Periodic minorants for the fluxonium potential 0.125φ² + cos φ

A Josephson junction shunted by an inductor, at half a flux quantum, has H = 4n² + V in units of its charging energy, with V = 0.125φ² + cos φ. Here n = −i d/dφ, and φ runs over the whole line. Bound the two lowest levels, E₀ and E₁.

Bounds, including those on π² and E₁ − E₀, are rounded outwards (lower ones down, upper ones up). Gaps come from the printed numbers.

Replacing the cosine by −1 leaves an oscillator of frequency √2, so E₀ ≥ −0.30 and E₁ ≥ 1.12. To do better, take a whole number M, put z = cos(φ/M), and keep the first J of the positive terms in φ² = M²[2(1 − z) + (1/3)(1 − z)² + (4/45)(1 − z)³ + …], for |φ| ≤ πM. Neumann cuts at ±πM only lower the levels, so in each parity the lesser of the inner level and the least V outside is a lower bound. With M = 3, V > 10.025 outside, as π² > 9.8, and J = 1 gives V ≥ 4z³ − 5.25z + 2.25 inside. The inner problem's lowest even and odd states ψ have the sign of a factor G, so μₜ = ∫zᵗGψ dφ are moments of a positive measure (Handy and Bessis). Write (H − E)Gh(z) = GR, with primes for d/dz. Then ∫GRψ dφ = 0 is their recursion.
For E₀, with G = 1 and μ₀ = 1:
  R = ((4/9)z² − 4/9)h″ + (4/9)zh′ + (4z³ − 5.25z + 2.25 − E)h
  4μₜ₊₃ − 5.25μₜ₊₁ + [(1/36)(16t² + 81) − E]μₜ − (4/9)t(t − 1)μₜ₋₂ = 0
  μ₃ = (−9 + 4E + 21μ₁)/16
  μ₄ = (−97μ₁ + 36Eμ₁ + 189μ₂)/144
  μ₅ = (−1189 + 756E + 3969μ₁ − 2320μ₂ + 576Eμ₂)/2304
At E = 0.7,
  h = −z⁵ − 40z⁴ − 30z³ + 60z² + 70z + 38
  h′ = −5z⁴ − 160z³ − 90z² + 120z + 70
  h″ = −20z³ − 480z² − 180z + 120
  R = −4z⁸ − 160z⁷ − 114.75z⁶ + (78721/180)z⁵ + (1639/18)z⁴ − (5771/18)z³ + 45.5z² + (181/9)z + 167/30
R is positive for −1 < z < 1, with minimum 0.18 at z ≈ 0.659. As h > 0 too, the local energy E + R/h exceeds E, and E₀ > 0.7 (Barta).
For E₁, with G = sin(φ/6) and μ₀ = 1:
  R = ((4/9)z² − 4/9)h″ + ((8/9)z + 4/9)h′ + (4z³ − 5.25z + 85/36 − E)h
  4μₜ₊₃ − 5.25μₜ₊₁ + [(1/36)(16t² + 16t + 85) − E]μₜ + (4/9)tμₜ₋₁ − (4/9)t(t − 1)μₜ₋₂ = 0
  μ₃ = (−85 + 36E + 189μ₁)/144
  μ₄ = (−16 − 117μ₁ + 36Eμ₁ + 189μ₂)/144
  μ₅ = (−1273 + 756E + 3457μ₁ − 2896μ₂ + 576Eμ₂)/2304
At E = 1.46,
  h = −z⁵ − 2z⁴ + 0.5z³ + 4.5z² + 4.9z + 2.08
  h′ = −5z⁴ − 8z³ + 1.5z² + 9z + 4.9
  h″ = −20z³ − 24z² + 3z + 9
  R = −4z⁸ − 8z⁷ + 7.25z⁶ + (12839/900)z⁵ − (8689/1800)z⁴ − (6169/900)z³ + (499/300)z² + (1553/3000)z + 293/5625
R is positive for −1 < z < 1, with minimum 0.012 at z ≈ 0.595. Also h > 0, so E₁ > 1.46.

The table has the best bounds found for other M and J too, each with an exactly checked h. Diagonalization guides the choice of M, E and the highest moment, and the times leave out the lower orders run first. The gap is from E₀'s lower bound to its best upper bound, which is given below, relative to E₁ − E₀ ≈ 0.818.

M | J | highest moment in either parity | E₀ ≥ | E₁ ≥ | gap | seconds
3 | 1 | 12 | 0.761 | 1.49 | 0.071 | 0.2
3 | 2 | 16 | 0.808 | 1.607 | 0.014 | 0.2
4 | 1 | 16 | 0.787 | 1.560 | 0.040 | 0.3
4 | 3 | 20 | 0.81883 | 1.6358 | 7.7×10⁻⁴ | 0.4
5 | 4 | 32 | 0.819434 | 1.637798 | 3.5×10⁻⁵ | 1
6 | 8 | 32 | 0.819462285 | 1.63789628 | 9.5×10⁻⁸ | 2

For M = 4 and J = 3 the potential is (360z⁴ − 8z³ − 306z² − 264z + 263)/45. Moments up to z⁴, z⁸, z¹², z¹⁶ and z²⁰ give E₀ ≥ −0.03, 0.66, 0.8117, 0.81866 and 0.81883.

From above, a Gaussian of variance v, and φ times it, have the energies
  1/v + 0.125v + exp(−0.5v)
  3/v + 0.375v + (1 − v) exp(−0.5v)

oscillator states of each parity | v | E₀ ≤ | E₁ ≤
1 | 4 | 0.886 | 1.85
4 | 2 | 0.81983 | 1.63808
12 | 1.4 | 0.819462363 | 1.63789685
45 | 1 | 0.819462363 | 1.63789685

So the best bounds put the transition energy E₁ − E₀ in [0.818433917, 0.818434565].